Zero-point isotope shift between ¹³⁸Ba³²S and ¹³⁸Ba³⁴S

The ¹Σ⁺ state of ¹³⁸Ba³²S, not rotating, is modelled in cm⁻¹ on the whole line by

H = −0.935283 d²/dx² + V, V = 37400y² + 800y³ − 1200y⁴ − 800y⁵, y = 1 − e⁻ˣ < 1.

Here x = 1.2(r − 2.529) for a bond length r in Å, and the reduced mass 25.9547 u gives the kinetic coefficient K = 0.935283. V was fitted to CCSD(T)/def2-TZVPP energies from 2.27 to 2.90 Å (rms error 1 cm⁻¹ about its unrounded minimum) and made to keep a single well outside that range; the rounded numbers define H.

For ¹³⁸Ba³⁴S (reduced mass 27.2547 u) V is the same and K = 0.890672. With E(K) the lowest eigenvalue, bound Δ = E(0.935283) − E(0.890672), and the rms spread of r in ¹³⁸Ba³²S. All claims are about this model, not about experiment.

Bounds, including derived ones and any figure marked "at least", are rounded outwards (lower ones down, upper ones up). Percentages of Δ come from the printed bounds, and ⟨V⟩ is the printed upper bound less the kinetic energy.

Sturm's theorem gives V ≥ 36096(y + 0.00016)² − 0.03, a Morse curve, so at each K used below

E(K) ≥ 1.00016√(36096K) − K/4 − 0.03.

This is 183.50 for ¹³⁸Ba³²S and 179.07 for ¹³⁸Ba³⁴S. The state exp(−px − be⁻ˣ) has kinetic energy Kp/2. For ¹³⁸Ba³²S, p = 199.52 and b = 200 give 93.303832 and ⟨V⟩ ≈ 93.473031, so E ≤ 186.776863, with energy variance 0.08311. For ¹³⁸Ba³⁴S, p = 204.52 and b = 205 give 91.080119 and ⟨V⟩ ≈ 91.193840, so E ≤ 182.273959, with energy variance 0.09722. From V ≥ 36000y², the next levels are at least 548.3 and 535.1. Temple's inequality subtracts 0.08311/361.52 and 0.09722/352.83, leaving the lower bounds 186.776632 and 182.273682.

Subtracting gives 1.2 ≤ Δ ≤ 7.8 with the Morse bound. But H is linear in K, so E(K) is concave, and the slope Δ/0.044611 lies between those of chords reaching a distance h further out on either side, to fictitious masses. Errors in E are then multiplied by 0.044611/h, while curvature costs more as h grows. With h = 0.4, the Morse formula gives E(1.335283) ≥ 219.21 and E(0.490672) ≥ 132.95, so

(219.21 − 186.776863)/0.4 ≤ Δ/0.044611 ≤ (182.273959 − 132.95)/0.4, or 3.6 ≤ Δ ≤ 5.6.

The table repeats this with three grades of bound on E, each also calculated at the fictitious masses. The last multiplies the trial state by a sextic in y (4 ms per mass), which gives [186.7767756, 186.7767757] and [182.2738496, 182.2738497] for the two real ones.

Δ from | Morse | Temple | Temple, 7 functions
subtraction | [1.2, 7.8] | [4.50267, 4.50319] | [4.5029259, 4.5029261]
h = 0.4 | [3.6, 5.6] | [4.0, 5.3] | [4.0, 5.3]
h = 0.1 | [2.7, 6.1] | [4.33, 4.70] | [4.33, 4.70]
h = 0.04 | [0.6, 8.2] | [4.40, 4.62] | [4.40, 4.62]
h = 0.009 | [−12, 21] | [4.43, 4.58] | [4.43, 4.58]
h = 0.002 | [−69, 76] | [4.44, 4.57] | [4.44, 4.57]

With the Morse bound, chords at h = 0.4 narrow the width from 147% of Δ to 44%. With Temple's, subtraction (0.012% of Δ) beats the best chords (2.9%, at h = 0.002). With 7 functions, subtraction (4.4×10⁻⁶% of Δ) beats the best chords (2.9%, at h = 0.002). The table's best ends give 4.5029259 ≤ Δ ≤ 4.5029261 cm⁻¹. The harmonic rule √37400·(√0.935283 − √0.890672) = 4.514921 is too high by at least 0.011; less the Morse term 0.044611/4 it is 4.503768, too high by at least 0.00084.

The slope dE/dK is ⟨−d²/dx²⟩. Chords to K = 0.935283 ± 0.0009, with 11 functions, put it between 99.691 and 99.741, so Heisenberg's inequality gives Var x ≥ 1/(4·99.741). In the other direction, the sum rule Σₙ(Eₙ − E₀)|x₀ₙ|² = 0.935283 gives Var x ≤ 0.935283/(E₁ − E₀). From V ≥ 36000y², E₂ ≥ 911, and Lehmann's method with 10 functions proves E₁ − E₀ ≥ 372.154. Dividing by the scale 1.2 Å⁻¹, the rms spread of r in ¹³⁸Ba³²S lies in [4.1720, 4.1777] pm. A grid solution has 4.1751 pm, with 0.24% of the sum rule beyond n = 1 (both uncertified). The harmonic value 4.16698 pm is too low by at least 0.0050 pm.

Gaps and ratios use the printed bounds unless stated. Intermediate decimals and uncertified values are each rounded from full precision.